Two-sided bounds on the two lowest ¹F° levels of Ar¹⁶⁺

Two electrons move in continuous space around a fixed nucleus of charge 18. In atomic units,
H = p₁²/2 + p₂²/2 − 18/r₁ − 18/r₂ + 1/r₁₂.
The ¹F° sector has L = 3, odd parity and symmetry in the positions of 1 and 2. Its continuum starts at E∞ = −162, the 1s energy of Ar¹⁷⁺. Enclose its lowest levels E₁ ≤ E₂, relative to the binding energies Bₖ = E∞ − Eₖ.

Bounds and the final ranges are rounded outwards (lower ends down, upper ends up). Gaps, shortfalls and percentages in the text come from the printed numbers, unless stated otherwise.

Dropping the repulsion. Removing the positive term 1/r₁₂ lowers every level and leaves the hydrogenic energies −162/n₁² − 162/n₂², of which those with both particles above 1s lie in the continuum. So E₁ ≥ −172.125 (1s4f), E₂ ≥ −168.480 (1s5f), E₃ ≥ −166.500 (1s6f) and E₄ ≥ −165.307 (1s7f). These products are symmetrized. The radial functions begin 1s ∝ exp(−18r), 4f ∝ r³ exp(−4.5r), 5f ∝ r³(1 − 0.9r) exp(−3.6r), 6f ∝ r³(1 − 1.5r + 0.5r²) exp(−3r) and 7f ∝ r³(1 − 1.93r + 1.10r² − 0.189r³) exp(−(18/7)r).

Bazley's projection. Part of the repulsion can be put back: summed over the lowest j of these states, Cauchy–Schwarz gives 1/r₁₂ ≥ Σ |m⟩(D⁻¹)ₘₙ⟨n| with Dₘₙ = ⟨m|r₁₂|n⟩. For 1s4f, 1s5f, 1s6f and 1s7f,
D ≈ [1.00, −0.295, −0.108, −0.0612; −0.295, 1.75, −0.500, −0.189; −0.108, −0.500, 2.67, −0.729; −0.0612, −0.189, −0.729, 3.75],
D⁻¹ ≈ [1.08, 0.214, 0.0965, 0.0471; 0.214, 0.657, 0.150, 0.0657; 0.0965, 0.150, 0.432, 0.0931; 0.0471, 0.0657, 0.0931, 0.289],
whose diagonal keeps 96%, 91%, 86% and 79% of their mean repulsions 1.13, 0.720, 0.500 and 0.367. Adding such a matrix, unrounded, to the j energies and diagonalizing gives the bounds below, for some of the j tried. States left out keep their energies, and are named in brackets where they set a bound.
j | up to | E₁ ≥ | E₂ ≥ | E₃ ≥
1 | 1s4f | −171.129 | −168.480 (1s5f) | −166.500 (1s6f)
2 | 1s5f | −171.087 | −167.871 | −166.500 (1s6f)
3 | 1s6f | −171.075 | −167.837 | −166.087
4 | 1s7f | −171.069 | −167.825 | −166.063
13 | 1s16f | −171.060 | −167.810 | −166.041

Temple and Lehmann. Take the bound on E₃, rounded down, as ρ = −166.05. No level lies between E₂ and ρ, so (H − E₂)(H + 166.05) ≥ 0. Any ψ with ⟨H⟩ < −166.05 and variance σ² then gives E₂ ≥ ⟨H⟩ − σ²/(−166.05 − ⟨H⟩). Temple's bound uses the second Rayleigh–Ritz function, and Lehmann's the function that maximizes the right-hand side, among
ψ = [w₂³P(Ω) + w₁w₂²P(Ω − 2) + w₁²w₂P(Ω − 4) + w₁³P(Ω − 6)] exp(−18r₁ − 3.4r₂) + [w₂³P(Ω − 2) + w₁w₂²P(Ω − 3)] exp(−14r₁ − 14r₂) + (1 ↔ 2),
where wⱼ = xⱼ + iyⱼ, and each P(n) is any polynomial of degree n in r₁, r₂, r₁₂ (absent for n < 0). For φ = w₂³ exp(−18r₁ − 3.4r₂), with θᵢ the angle at particle i,
Hφ/φ ≈ −167.78 − 4.4/r₂ + 1/r₁₂,
[H, r₁₂]φ/φ ≈ −5/r₁₂ + 18 cos θ₁ + 3.4 cos θ₂ + 3w₁/(w₂r₁₂),
so a factor 1 + 0.5r₁₂ cancels φ's pole at r₁₂ = 0. The table gives the Ritz upper bound, that function's variance, the two lower bounds, and the gap from Lehmann to Ritz.
Ω | terms | Ritz | σ² | Temple | Lehmann | gap/B₂ | seconds
1 | 4 | −167.7799 | 0.00641 | −167.7837 | −167.7837 | 6.6e-4 | 0.02
2 | 12 | −167.7800 | 0.00497 | −167.7829 | −167.7828 | 4.8e-4 | 0.05
3 | 29 | −167.78002 | 0.001227 | −167.78073 | −167.78065 | 1.1e-4 | 0.1
4 | 60 | −167.780024 | 1.86e-4 | −167.78014 | −167.780112 | 1.5e-5 | 0.3
5 | 110 | −167.7800248 | 2.92e-5 | −167.780042 | −167.780037 | 2.1e-6 | 2
6 | 185 | −167.7800249 | 4.90e-6 | −167.7800278 | −167.7800265 | 2.8e-7 | 3
Interval arithmetic certifies −167.7800265 ≤ E₂ ≤ −167.7800249, and the upper bound gives the scale B₂ ≈ 5.780.

A certificate of 9 terms:
ψ = (1 − 0.854r₂ + 0.00946r₁₂ − 0.0024r₁r₂ + 0.00242r₁r₁₂ − 0.00564r₁₂² + 0.000975r₁₂³) w₂³ exp(−18r₁ − 3.4r₂) + (−0.511r₂ + 0.461r₁₂) w₂³ exp(−14r₁ − 14r₂) + (1 ↔ 2)
has ⟨H⟩ ≈ −167.78001 and σ² ≈ 0.00189. Subtracting 0.00189/1.73001 gives E₂ ≥ −167.7812, which is 2.0e-4 B₂ short of the upper bound. Refitting without each term in turn, with unrounded coefficients, multiplies the shortfall by 2500, 2900, 1.6, 1.0, 1.0, 1.4, 1.3, 1.8, 2.0.

Uncertified moments of three trial functions for E₂, where a cusp is the mean logarithmic slope of ψ at contact:
function | Ritz, Ω = 2 | Lehmann, Ω = 2 | Ritz, Ω = 6
⟨r₁⟩ = ⟨r₂⟩ | 0.9681 | 0.9698 | 0.9681
⟨r₁₂⟩ | 1.855 | 1.858 | 1.855
⟨1/r₁₂⟩ | 0.6800 | 0.6782 | 0.6799
cusp in r₁ (Kato's value: −18) | −18.00 | −18.00 | −18.00

Level 1. The lower bound on E₂, rounded down, now serves as ρ = −167.79, with
ψ = [w₂³P(Ω) + w₁w₂²P(Ω − 2) + w₁²w₂P(Ω − 4) + w₁³P(Ω − 6)] exp(−18r₁ − 5.5r₂) + [w₂³P(Ω − 2) + w₁w₂²P(Ω − 3)] exp(−14r₁ − 14r₂) + (1 ↔ 2). Its first term has Hφ/φ ≈ −177.125 + 4/r₂ + 1/r₁₂.
Ω | terms | Ritz | σ² | Temple | Lehmann | gap/B₁ | seconds
0 | 1 | −170.2 | 6.79 | −173.1 | −173.1 | 0.32 | 0.02
1 | 4 | −170.95 | 0.950 | −171.26 | −171.09 | 0.016 | 0.02
2 | 12 | −171.0266 | 0.211 | −171.092 | −171.0341 | 8.3e-4 | 0.06
3 | 29 | −171.03112 | 0.0179 | −171.0367 | −171.03147 | 3.9e-5 | 0.2
4 | 60 | −171.031295 | 7.91e-4 | −171.03154 | −171.031318 | 2.5e-6 | 0.5
5 | 110 | −171.03129957 | 3.00e-5 | −171.0313089 | −171.0313022 | 2.9e-7 | 2
At Ω = 2, by the unrounded values, Lehmann gives up about 0.013 in ⟨H⟩ to cut σ² from 0.211 to 0.0663. So −171.0313022 ≤ E₁ ≤ −171.03129957, and the upper bound gives the scale B₁ ≈ 9.031.

A certificate of 8 terms:
ψ = (1 + 1.8r₂ + 0.014r₁₂ − 0.137r₁r₂ + 0.135r₁r₁₂ + 0.939r₂³) w₂³ exp(−18r₁ − 5.5r₂) + (−0.425r₁ + 0.421r₁₂) w₂³ exp(−14r₁ − 14r₂) + (1 ↔ 2)
has ⟨H⟩ ≈ −171.030232 and σ² ≈ 0.00637. Subtracting 0.00637/3.240232 gives E₁ ≥ −171.03220, which is 1.0e-4 B₁ short of the upper bound. Refitted without each term in turn, the shortfall grows by factors of 240, 130, 1.5, 1.6, 1.5, 57, 1.4, 1.6.

Lehmann's bound on E₁ at Ω = 4, with other proved values of ρ, each rounded down, and its shortfall from the upper bound −171.03129957:
level that ρ bounds, and how | ρ | E₁ ≥ | shortfall/B₁
E₂, no repulsion | −168.48 | −171.031343 | 4.8e-6
E₂, Bazley, j = 13 | −167.81 | −171.031320 | 2.3e-6
E₂, as above | −167.79 | −171.031318 | 2.0e-6
Lehmann's method can also skip a level. Bazley gives E₃ ≥ −166.05, and if (H − E)(H + 166.05) is negative on a two-dimensional space, then two levels lie in between, so E₁ > E. At Ω = 4 that gives E₁ ≥ −171.031315, and cuts the shortfall from 2.0e-6 to 1.7e-6 B₁.

Where the slack in E₁ is. By quadrature, each range of the larger distance holds these shares of the Ritz function's probability and variance:
max(r₁, r₂) | probability at Ω = 4 | σ² at Ω = 2 | σ² at Ω = 4
below 0.03 | < 0.1% | < 0.1% | < 0.1%
0.03 to 0.2 | < 0.1% | 22.6% | 7.3%
0.2 to 1 | 47.7% | 59.7% | 60.0%
1 to 3 | 52.3% | 17.7% | 31.5%
above 3 | < 0.1% | < 0.1% | 1.2%

Bazley's slack. At j = 13, with an eigenvector of about 0.997 1s4f − 0.069 1s5f − 0.020 1s6f − 0.0099 1s7f + …, the bound E₁ ≥ −171.060 falls short of the best upper bound by 0.0032 B₁. By the unrounded bounds, adding the single state 2p3d recovers 3.4% of the shortfall, 2s4f 0.051%, 2p4d 0.71%, 3p3d 0.39%, 3s4f 0.0061% and 3p4d 0.12%. These gains needn't add, and these states together recover 4.0%.

What follows. Far out, the outer electron feels −17/r, so B = 144.5/ν² defines an effective quantum number ν. One unit of energy is about 27.211 eV, and the approximate values come from the lower ends. The last 3 columns show how far each lower bound falls short of the best upper one, divided by that level's scale.
k | Bₖ | ≈ Bₖ in eV | ν | no repulsion | Bazley | Lehmann
1 | 9.03129957 to 9.03130220 | 246 | 3.999988 to 3.999990 | 0.12 | 0.0032 | 2.9e-7
2 | 5.7800249 to 5.7800265 | 157 | 4.999988 to 4.999990 | 0.12 | 0.0052 | 2.8e-7
A separate calculation by the same method puts the ¹S ground state between −312.9071861 and −312.9071860, so in this nonrelativistic model E₁ lies 141.8758838 to 141.8758866 above it, or about 3861 eV.